Weighted clusters for the spin-1/2 XY model on the simplex-decorated square-octagon lattice, J = (1, 1, 1, 1), Δ = 0

Spins 1/2 sit on the infinite square-octagon lattice with every site replaced by a fully connected group of sites, one for each of its bonds. Its 2D cell has twelve sites (A1 to A4, B1 to B8), and A4(0,−1) is A4 shifted by (0,−1) cells. Each cell's 18 bonds form four symmetry classes:
class 1, J₁ = 1: A1–B1, A1–B3, A2–B2, A2–B4, A3–B6, A3–B8, A4–B5, A4–B7 (making three-site paths)
class 2, J₂ = 1: B1–B3, B2–B4, B5–B7, B6–B8 (making dimers)
class 3, J₃ = 1: B1–B2, B3–B6, B4–B5, B7–B8 (making dimers)
class 4, J₄ = 1: A1–A4(0,−1), A2–A3(1,0) (making dimers)
H = Σ J (SˣᵢSˣⱼ + SʸᵢSʸⱼ + Δ SᶻᵢSᶻⱼ) counts each bond once, with Δ = 0 and ħ = 1. Bound the ground-state energy per site, e.

Bounds are rounded outwards (lower ones down, upper ones up). Gaps and percentages come from the printed numbers.

Let t₁, t₂, t₃, t₄ be the means of ⟨SˣSˣ + SʸSʸ⟩ over each class and z₁, z₂, z₃, z₄ those of ⟨SᶻSᶻ⟩ over each class. Then e = (2/3)t₁ + (1/3)t₂ + (1/3)t₃ + (1/6)t₄. One bond splits by its total Sᶻ, with levels −0.5, 0.5, 0. Term by term, e ≥ −(3/2) × 0.5 = −0.7500.

Any state bounds e from above. These repeat a unit along the given cell vectors, perhaps with commuting or disjoint gates on top, so that interval arithmetic can evaluate them on the infinite lattice.
optimized unit | repeated by | e ≤
24 unentangled spins | (1,1) (1,−1) | −0.25 + 10⁻⁶
24 spins with 36 commuting gates exp(−iθSᶻSᶻ), one a bond, in local axes | (1,1) (1,−1) | −0.2895
two 12-site clusters | (1,1) (1,−1) | −0.3040
two 12-site clusters joined by four 4-site gates | (1,1) (1,−1) | −0.3185

For Anderson's cluster bound, spread one cell's total couplings, 8 for t₁, 4 for t₂, 4 for t₃, 2 for t₄, 0 for z₁, 0 for z₂, 0 for z₃ and 0 for z₄, over the matching terms in a cluster, to make an operator W. Averaged over its symmetry copies, ⟨W⟩ = 12e in the ground state, so e ≥ λ/12 for its lowest eigenvalue λ. The weights can be tuned, and other terms added with weights that cancel over equivalent places, since neither changes that average. These are five of 38 clusters tried with tuned weights, each the best trade-off of bound and simplicity in its size range, except IV, picked as a weaker contrast:
I, B1 with its three neighbours and three further sites: B1, B3, A1, B2, B4, A2, A4(0,−1)
II, B1 with its three neighbours and five further sites: B1, B3, A1, B2, B4, A2, B6, A4(0,−1), B5(0,−1)
III, A1 with its three neighbours and eight further sites: A1, A4(0,−1), B1, B3, B5(0,−1), B7(0,−1), B2, B6, B4, B8, A2, A3
IV, a class-2 bond with two of its three neighbours and eight further sites: B1, B3, B2, B6, B4, B8, A2, A3, B5, B7, A2(−1,0), A3(1,0)
V, A1 with its three neighbours and ten further sites: A1, A4(0,−1), B1, B3, B5(0,−1), B7(0,−1), B2, B6, B4, B8, A2, A3, B4(0,−1), B8(0,−1)

The table has certified lower bounds on e, with the number of free weights in brackets. The gap is from a row's best bound to the best trial state's energy, relative to that energy's magnitude, 0.3185.
cluster | sites | bonds by class | equal weights | tuned weights | added pair terms | added four-site terms | gap | seconds
I | 7 | 4+2+1+1 | −0.3762 | −0.3423 (8) | −0.3423 (16) | −0.3422 (85) | 7.4% | 0.5
II | 9 | 5+2+2+1 | −0.3744 | −0.3392 (12) | −0.3382 (28) | not run | 6.2% | 0.7
III | 12 | 8+4+2+1 | −0.3870 | −0.3343 (10) | −0.3341 (22) | not run | 4.9% | 2
IV | 12 | 4+4+4+2 | −0.3807 | −0.3501 (2) | −0.3481 (8) | not run | 9.3% | 2
V | 14 | 8+4+4+1 | −0.3662 | −0.3327 (12) | −0.3315 (36) | not run | 4.1% | 19
On V, tuned weights close 70% of the gap from −0.3662 and added pair terms 2.5%. The 9 sites of II beat the 12 of IV by 0.0099.

Number the sites of III from 1 to 12. Each row's terms share its weight evenly.
for | terms | equal weight | mean in a ground state of that W | tuned weight
t₁ | 1–3, 1–4 | 2 | −0.083 | 4.55
t₁ | 2–5, 2–6 | 2 | 0.000 | 1.38
t₁ | 7–11, 8–12 | 2 | 0.000 | 1.38
t₁ | 9–11, 10–12 | 2 | −0.500 | 0.69
t₂ | 3–4 | 1 | −0.083 | 2.27
t₂ | 5–6 | 1 | −0.500 | 0.35
t₂ | 7–9, 8–10 | 2 | 0.000 | 1.38
t₃ | 3–7, 4–8 | 4 | −0.482 | 4
t₄ | 1–2 | 2 | −0.482 | 2
z₁ | 1–3, 1–4 | 0 | −0.010 | −0.05
z₁ | 2–5, 2–6 | 0 | 0.000 | 0.09
z₁ | 7–11, 8–12 | 0 | 0.000 | 0.1
z₁ | 9–11, 10–12 | 0 | −0.250 | −0.14
z₂ | 3–4 | 0 | −0.010 | −0.03
z₂ | 5–6 | 0 | −0.250 | −0.07
z₂ | 7–9, 8–10 | 0 | 0.000 | 0.1
z₃ | 3–7, 4–8 | 0 | −0.233 | 0
z₄ | 1–2 | 0 | −0.233 | 0
Equal weights let t₁ be −0.500 on 9–11 but 0.000 on the equivalent 2–5. Tuning gives these two terms the weights 0.35 and 0.69, and both means become −0.129 in a mixture of the tuned W's lowest states. For total Sᶻ = 0, 1, 2, 3, 4, W's lowest levels are −4.0127, −3.9897, −3.9554, −3.9081, −2.9739, and no other sector goes below the least of them. With these rounded weights, interval Cholesky factorization proves W ≥ −4.0127, so e ≥ −0.3344. The table's −0.3343 comes from a separate certificate, with the weights tuned to seven decimals.

The best lower bound is the table's entry for V with added pair terms, whose certificate isn't printed. So −0.3315 ≤ e ≤ −0.3185, which is 0.0685 to 0.0815 below the unentangled state's −0.25. Diagonalizing 12 sites with periods (1,0) (0,1) gives an uncertified −0.3339, which the lower bound rules out for the infinite lattice.
uncertified mean | optimum of cluster V | best trial state | difference × coefficient in e
t₁ | −0.1269 | −0.0651 | 0.0412
t₂ | −0.1266 | −0.2121 | −0.0285
t₃ | −0.4103 | −0.3848 | 0.0085
t₄ | −0.4073 | −0.4571 | −0.0083
z₁ | −0.0317 | −0.0094 | 0.0000
z₂ | −0.0318 | −0.0580 | 0.0000
z₃ | −0.1700 | −0.1485 | 0.0000
z₄ | −0.1675 | −0.2097 | 0.0000
The last column adds up to 0.0129, which differs from cluster V's gap of 0.0130 owing to rounding.

Retuning cluster III, without added terms, at other values of Δ gives these bounds, beside some of its uncertified means:
Δ | e ≥ | z₁ | z₂ | z₃ | z₄
−0.6 | −0.2753 | 0.01 | 0.01 | −0.16 | −0.16
−0.4 | −0.2917 | −0.01 | −0.01 | −0.16 | −0.16
−0.2 | −0.3116 | −0.02 | −0.02 | −0.17 | −0.17
0.2 | −0.3593 | −0.04 | −0.04 | −0.18 | −0.18
0.4 | −0.3861 | −0.05 | −0.05 | −0.18 | −0.18
0.8 | −0.4446 | −0.06 | −0.06 | −0.19 | −0.19
Used as a trial state at another Δ, the original ground state has energy e + ((2/3)z₁ + (1/3)z₂ + (1/3)z₃ + (1/6)z₄)(Δ), which can't be below that row's bound. Since e ≤ −0.3185, Δ = 0.8 gives (2/3)z₁ + (1/3)z₂ + (1/3)z₃ + (1/6)z₄ ≥ (−0.4446 + 0.3185)/0.8 ≥ −0.158 and Δ = −0.6 gives (2/3)z₁ + (1/3)z₂ + (1/3)z₃ + (1/6)z₄ ≤ (−0.2753 + 0.3185)/(−0.6) ≤ −0.072.